Anticommuting sets for six Majorana fermions with ten couplings

The γᵢ are Hermitian, with γᵢγⱼ + γⱼγᵢ = 2δᵢⱼ, and act on 8 states, of both fermion parities. A string is a Hermitian product such as iγ₁γ₂, and squares to 1. Enclose the lowest eigenvalue E₀ of
  (a) H = iγ₁γ₅ − iγ₂γ₃ − iγ₃γ₆ − γ₁γ₂γ₃γ₄ − γ₁γ₂γ₃γ₅ − 2γ₁γ₂γ₄γ₅ − γ₁γ₂γ₅γ₆ + 2γ₂γ₃γ₄γ₅ + 2γ₂γ₃γ₄γ₆ + 2γ₂γ₄γ₅γ₆
  (b) H = −2iγ₁γ₅ − 2iγ₂γ₃ + 4iγ₃γ₆ − 3γ₁γ₂γ₃γ₄ − 2γ₁γ₂γ₃γ₅ − 2γ₁γ₂γ₄γ₅ + 4γ₁γ₂γ₅γ₆ − γ₂γ₃γ₄γ₅ − 4γ₂γ₃γ₄γ₆ − γ₂γ₄γ₅γ₆

Bounds are rounded outwards (lower ones down, upper ones up). Percentages come from the rounded numbers as printed.

(a) Giving each term its own lowest eigenvalue, E₀ ≥ −14. These terms anticommute:
  iγ₁γ₅ with γ₁γ₂γ₃γ₄, γ₂γ₃γ₄γ₅, γ₂γ₄γ₅γ₆
  iγ₂γ₃ with iγ₃γ₆, γ₁γ₂γ₄γ₅, γ₁γ₂γ₅γ₆, γ₂γ₄γ₅γ₆
  iγ₃γ₆ with γ₁γ₂γ₃γ₄, γ₁γ₂γ₃γ₅, γ₁γ₂γ₅γ₆, γ₂γ₃γ₄γ₅, γ₂γ₄γ₅γ₆
  γ₁γ₂γ₃γ₄ with γ₁γ₂γ₃γ₅, γ₁γ₂γ₄γ₅, γ₂γ₃γ₄γ₅, γ₂γ₃γ₄γ₆
  γ₁γ₂γ₃γ₅ with γ₁γ₂γ₄γ₅, γ₁γ₂γ₅γ₆, γ₂γ₃γ₄γ₅
  γ₁γ₂γ₄γ₅ with γ₁γ₂γ₅γ₆, γ₂γ₃γ₄γ₅, γ₂γ₄γ₅γ₆
  γ₁γ₂γ₅γ₆ with γ₂γ₄γ₅γ₆
  γ₂γ₃γ₄γ₅ with γ₂γ₃γ₄γ₆, γ₂γ₄γ₅γ₆
  γ₂γ₃γ₄γ₆ with γ₂γ₄γ₅γ₆
A sum Σ aP of mutually anticommuting strings squares to Σ a², so it is at least −√(Σ a²). Splitting the terms into such groups,
  −iγ₂γ₃ − 2γ₁γ₂γ₄γ₅ − γ₁γ₂γ₅γ₆ + 2γ₂γ₄γ₅γ₆ ≥ −√(1 + 4 + 1 + 4) = −√10
  −γ₁γ₂γ₃γ₄ + 2γ₂γ₃γ₄γ₅ + 2γ₂γ₃γ₄γ₆ ≥ −√(1 + 4 + 4) = −3
  −γ₁γ₂γ₃γ₅ − iγ₃γ₆ ≥ −√(1 + 1) = −√2
  iγ₁γ₅ ≥ −1
and E₀ ≥ −4 − √2 − √10 ≥ −8.5765.

Putting a = ⟨P⟩ gives Σ⟨P⟩² ≤ 1 on any such set. These inequalities can be added with weights, even where the sets overlap. The weighted sets
  7 × {γ₁γ₂γ₃γ₄, γ₁γ₂γ₃γ₅, γ₁γ₂γ₄γ₅, γ₂γ₃γ₄γ₅}
  2 × {γ₁γ₂γ₃γ₄, γ₂γ₃γ₄γ₅, γ₂γ₃γ₄γ₆}
  3 × {iγ₂γ₃, γ₁γ₂γ₄γ₅, γ₁γ₂γ₅γ₆, γ₂γ₄γ₅γ₆}
  5 × {iγ₂γ₃, iγ₃γ₆, γ₁γ₂γ₅γ₆, γ₂γ₄γ₅γ₆}
  4 × {iγ₁γ₅, γ₂γ₃γ₄γ₅, γ₂γ₄γ₅γ₆}
  6 × {γ₂γ₃γ₄γ₅, γ₂γ₃γ₄γ₆, γ₂γ₄γ₅γ₆}
add up to 4⟨iγ₁γ₅⟩² + 8⟨iγ₂γ₃⟩² + 5⟨iγ₃γ₆⟩² + 9⟨γ₁γ₂γ₃γ₄⟩² + 7⟨γ₁γ₂γ₃γ₅⟩² + 10⟨γ₁γ₂γ₄γ₅⟩² + 8⟨γ₁γ₂γ₅γ₆⟩² + 19⟨γ₂γ₃γ₄γ₅⟩² + 8⟨γ₂γ₃γ₄γ₆⟩² + 18⟨γ₂γ₄γ₅γ₆⟩² ≤ 27. By Cauchy–Schwarz, with each squared coupling divided by its coefficient in that sum,
  ⟨H⟩² ≤ 27·(1/4 + 1/8 + 1/5 + 1/9 + 1/7 + 4/10 + 1/8 + 4/19 + 4/8 + 4/18) = 41058/665,
so E₀ ≥ −7.8576.

For an upper bound, start from the state with iγ₂γ₃ = iγ₄γ₆ = 1, iγ₁γ₅ = −1. With c = cos θ and s = sin θ, U = exp(iθG/2) has U†PU = cP + i·sPG if P anticommutes with G. Apply U in turn for
  G = iγ₅γ₆, c₁ = 15/17, s₁ = −8/17
  G = iγ₃γ₅, c₂ = 15/17, s₂ = −8/17
  G = iγ₁γ₆, c₃ = 24/25, s₃ = −7/25
  G = γ₁γ₃γ₅γ₆, c₄ = 24/25, s₄ = 7/25
Only products of the fixed strings have nonzero means in the starting state, so ⟨iγ₁γ₅⟩ = ⟨γ₂γ₃γ₄γ₆⟩ = −c₁c₂c₃ = −216/289, ⟨iγ₂γ₃⟩ = c₂c₄ − s₁s₂s₄ = 5672/7225, ⟨iγ₃γ₆⟩ = −c₁s₂s₃ = −168/1445, ⟨γ₁γ₂γ₃γ₄⟩ = −c₁c₂s₃ = 63/289, ⟨γ₁γ₂γ₃γ₅⟩ = c₁c₃c₄ = 1728/2125, ⟨γ₁γ₂γ₄γ₅⟩ = c₁s₂s₃ = 168/1445, ⟨γ₁γ₂γ₅γ₆⟩ = s₁s₂c₄ + c₂s₄ = 3321/7225, ⟨γ₂γ₃γ₄γ₅⟩ = s₁ = −8/17, ⟨γ₂γ₄γ₅γ₆⟩ = c₁s₂c₃ = −576/1445. This gives ⟨H⟩ = −216/289 − 5672/7225 + 168/1445 − 63/289 − 1728/2125 − 2·(168/1445) − 3321/7225 + 2·(−8/17) + 2·(−216/289) + 2·(−576/1445) ≤ −6.3727.

Hence −7.8576 ≤ E₀ ≤ −6.3727, a gap of 23% of the trial energy's depth below the spectrum's mean (at 0). Numerically (uncertified) E₀ ≈ −6.3959, so the lower bound has 98% of the slack. In the numerical ground state the sets have Σ⟨P⟩² ≈ 0.92, 0.82, 1.00, 1.00, 0.94, 0.94. Equality in the bound would need, among other things, ⟨γ₁γ₂γ₄γ₅⟩ ≈ 0.69, ⟨iγ₃γ₆⟩ ≈ 0.69 and ⟨γ₁γ₂γ₃γ₄⟩ ≈ 0.38, where that state has 0.22, −0.22 and 0.16.

(b) Term by term, E₀ ≥ −25. Grouping the terms,
  −2iγ₂γ₃ + 4iγ₃γ₆ + 4γ₁γ₂γ₅γ₆ − γ₂γ₄γ₅γ₆ ≥ −√(4 + 16 + 16 + 1) = −√37
  −3γ₁γ₂γ₃γ₄ − γ₂γ₃γ₄γ₅ − 4γ₂γ₃γ₄γ₆ ≥ −√(9 + 1 + 16) = −√26
  −2γ₁γ₂γ₃γ₅ − 2γ₁γ₂γ₄γ₅ ≥ −√(4 + 4) = −2√2
  −2iγ₁γ₅ ≥ −2
and E₀ ≥ −2 − 2√2 − √26 − √37 ≥ −16.0103.

The weighted sets
  4 × {iγ₁γ₅, γ₁γ₂γ₃γ₄, γ₂γ₃γ₄γ₅}
  8 × {γ₁γ₂γ₃γ₄, γ₂γ₃γ₄γ₅, γ₂γ₃γ₄γ₆}
  5 × {γ₁γ₂γ₃γ₅, γ₁γ₂γ₄γ₅, γ₁γ₂γ₅γ₆}
  2 × {iγ₃γ₆, γ₁γ₂γ₃γ₅, γ₁γ₂γ₅γ₆}
  8 × {iγ₂γ₃, iγ₃γ₆, γ₁γ₂γ₅γ₆, γ₂γ₄γ₅γ₆}
add up to 4⟨iγ₁γ₅⟩² + 8⟨iγ₂γ₃⟩² + 10⟨iγ₃γ₆⟩² + 12⟨γ₁γ₂γ₃γ₄⟩² + 7⟨γ₁γ₂γ₃γ₅⟩² + 5⟨γ₁γ₂γ₄γ₅⟩² + 15⟨γ₁γ₂γ₅γ₆⟩² + 12⟨γ₂γ₃γ₄γ₅⟩² + 8⟨γ₂γ₃γ₄γ₆⟩² + 8⟨γ₂γ₄γ₅γ₆⟩² ≤ 27. By Cauchy–Schwarz,
  ⟨H⟩² ≤ 27·(4/4 + 4/8 + 16/10 + 9/12 + 4/7 + 4/5 + 16/15 + 1/12 + 16/8 + 1/8) = 64233/280,
so E₀ ≥ −15.1461.

For an upper bound, start from the state with iγ₃γ₄ = iγ₁γ₅ = 1, iγ₂γ₆ = −1. Apply U in turn for
  G = iγ₄γ₆, c₁ = 3/5, s₁ = −4/5
  G = iγ₁γ₆, c₂ = 40/41, s₂ = 9/41
Then ⟨iγ₁γ₅⟩ = ⟨γ₂γ₃γ₄γ₆⟩ = c₂ = 40/41, ⟨iγ₂γ₃⟩ = ⟨γ₁γ₂γ₃γ₅⟩ = ⟨γ₂γ₃γ₄γ₅⟩ = 0, ⟨iγ₃γ₆⟩ = s₁c₂ = −32/41, ⟨γ₁γ₂γ₃γ₄⟩ = s₂ = 9/41, ⟨γ₁γ₂γ₄γ₅⟩ = −s₁c₂ = 32/41, ⟨γ₁γ₂γ₅γ₆⟩ = −c₁ = −3/5, ⟨γ₂γ₄γ₅γ₆⟩ = s₁s₂ = −36/205. This gives ⟨H⟩ = −2·(40/41) + 4·(−32/41) − 3·(9/41) − 2·(32/41) + 4·(−3/5) − 4·(40/41) + 36/205 = −2751/205 ≤ −13.4195.

Hence −15.1461 ≤ E₀ ≤ −13.4195, a gap of 13% of the trial energy's depth below the spectrum's mean (at 0). Numerically E₀ ≈ −13.5862, so the lower bound has 90% of the slack. In the ground state the sets have Σ⟨P⟩² ≈ 0.97, 0.97, 0.99, 0.99, 1.00. Equality in the bound would need, among other things, ⟨γ₁γ₂γ₃γ₅⟩ ≈ 0.51, ⟨iγ₂γ₃⟩ ≈ 0.45 and ⟨γ₁γ₂γ₃γ₄⟩ ≈ 0.45, where that state has −0.01, 0.03 and 0.26.